First hole band in a continuum model of twisted bilayer MoTe₂ at 2°

Take a moiré period of 10.1 nm and a mass of 0.6 mₑ, rounded so that a wave p = (h, j), in reciprocal vectors 60° apart, costs 33|p|² = 33(h² + hj + j²) meV. Summing over g = (1, 0), (−1, 1), (0, −1), and with illustrative couplings, one valley's holes see −10 Σ cos(g·r + 75°) in layer 1 and −10 Σ cos(g·r − 75°) in layer 2. Tunnelling out of layer 2 multiplies by −13 Σ exp(iq·r), over q = (−1/3, −1/3), (2/3, −1/3), (−1/3, 2/3). Bloch vector k has p = k + G + K in layer 1 and k + G − K in layer 2, with K = (1/3, 1/3). G is any reciprocal vector. With bands E₁(k) ≤ E₂(k) ≤ …, bound the first one's width W and the gap Δ = min E₂ − max E₁, and test whether the band is topological.

Bounds not marked as approximate are rounded outwards (lower ones down, upper ones up), scaled squared distances up and margins down. Percentages and bounds on W and Δ come from the printed numbers.

The potential is at least −21.3 and the tunnelling at most 39 in norm, so H ≥ 33|p|² − 60.3. Using that on the waves beyond a cutoff, in the Schur complement, gives a lower matrix to set against Ritz's. At Γ and ±K, combine each wave with its turns by 120°, which takes (1, 0) to (−1, 1), and by 240°, weighted by 1, ωᵐ and ω²ᵐ, with ω = exp(2πi/3). H conserves this rotation index m, and the waves with |p|² ≤ 1/3 give these small matrices:

k | m | layer: diagonal entry | size of coupling | lowest level ≤ | with more waves
Γ | 0 | 1: 11 − 10 cos 75° ≈ 8.412; 2: 11 − 10 cos 75° ≈ 8.412 | 26 | −17.58 | [−22.05, −22.04]
Γ | 1 | 1: 11 − 10 cos 195° ≈ 20.66; 2: 11 − 10 cos 195° ≈ 20.66 | 13 | 7.66 | [−4.15, −4.14]
Γ | 2 | 1: 11 − 10 cos 315° ≈ 3.93; 2: 11 − 10 cos 315° ≈ 3.93 | 13 | −9.07 | [−10.56, −10.55]
K | 0 | 1: 11 − 10 cos 75° ≈ 8.41; 2: 0 | 13√3 | −18.70 | [−24.33, −24.32]
K | 1 | 1: 11 − 10 cos 315° ≈ 3.93 | – | 3.93 | [−5.70, −5.69]
K | 2 | 1: 11 − 10 cos 195° ≈ 20.66 | – | 20.66 | [−0.10, −0.09]

Inversion with the layers swapped gives −K the levels of K, with the same m. In the whole zone |k| ≤ 1/√3, and one lower matrix serves for all levels below −4 if the omitted waves lie higher:

waves | omitted waves at least | upper − lower for E₁ and E₂ at the corners
24 | 33(√(13/3) − 1/√3)² − 60.3 ≈ 14 | up to about 3.3
42 | 33(√(19/3) − 1/√3)² − 60.3 ≈ 64 | up to about 0.028
72 | 33(√(31/3) − 1/√3)² − 60.3 ≈ 169 | up to about 7.8×10⁻⁵

The symmetry k → −k, the rotations and a mirror with complex conjugation leave 1/12 of the zone, a triangle with corners Γ = (0, 0), M = (1/2, 0) and K = (1/3, 1/3). Cut it into cells, and let μ ≤ E₁ be the lower matrix's least eigenvalue. For any point c, μ − 33|k − c|² is concave in k, so its least value at the corners bounds the whole cell. With rounded entries, four triangles give E₁ ≥ −24.92:

corners | μ there | c | 33 × squared distance to c | least difference
Γ, (1/4, 0), (1/6, 1/6) | −22.05, −23.21, −23.46 | (0.14, 0.11) | 1.56, 0.40, 0.18 | −23.64
(1/6, 1/6), (1/3, 1/12), K | −23.46, −23.91, −24.33 | (0.3, 0.25) | 1.19, 0.77, 0.36 | −24.69
(1/4, 0), M, (1/6, 1/6) | −23.21, −24.11, −23.46 | (0.37, 0.06) | 0.84, 0.42, 1.03 | −24.53
(1/3, 1/12), M, K | −23.91, −24.11, −24.33 | (0.41, 0.18) | 0.75, 0.81, 0.59 | −24.92

From above, freeze each cell's lowest state at its centre. Its energy is convex in k, so the corners prove E₁ ≤ −21.19:

corners | frozen state's energy there
Γ, (1/4, 0), (1/12, 1/12) | −21.19, −22.55, −22.41
(1/12, 1/12), (1/4, 0), (1/6, 1/6) | −22.27, −22.89, −23.20
(1/6, 1/6), M, K | −22.82, −23.19, −23.58
(1/4, 0), M, (1/6, 1/6) | −22.95, −23.46, −22.85

E₂ is bounded from below like E₁, after adding to the lower matrix a large multiple of the projector on the centre's lowest state, which has rank one. Conversely, E₁ ≤ −24.32753 at K, E₁ ≥ −22.04142 at Γ and E₂ ≤ −10.55595 at Γ, so Δ ≤ 11.48547 and W ≥ 2.28611. The slack is the distance to that, as a share of it. Now bisect the worst cell repeatedly, each half keeping its parent's bound if that is better. Here the corner values and distances aren't rounded.

triangles, at most | min E₁ ≥ | max E₁ ≤ | min E₂ ≥ | W ≤ | slack | time
4 | −24.92 | −21.19 | −11.05 | 3.73 | 63% | 0.1 s
16 | −24.346 | −22.041 | −10.557 | 2.305 | 0.83% | 0.5 s
64 | −24.32756 | −22.04117 | −10.55610 | 2.28639 | 0.012% | 1.1 s

So 2.28611 ≤ W ≤ 2.28639 and 11.48507 ≤ Δ ≤ 11.48547 meV. The band is isolated, with Δ/W ≥ 5.0, and has m = 0, 0 and 0 at Γ, K and −K. Up to sign, their sum is the Chern number modulo 3, so that is a multiple of 3, perhaps zero.

As the phase varies from its 75°, these are the lowest state's m and the least margin by which it lies below the next:

phase | Γ | K | −K
10° | 0, by 26 | 0, by 30 | 0, by 30
40° | 0, by 21 | 0, by 27 | 0, by 27
70° | 0, by 13 | 0, by 19 | 0, by 19
100° | 0, by 3.6 | 0, by 12 | 0, by 12
130° | 2, by 2.6 | 0, by 9.4 | 0, by 9.4
160° | 2, by 3.8 | 0, by 10 | 0, by 10

So bands 1 and 2 touch at Γ between 100 and 130°.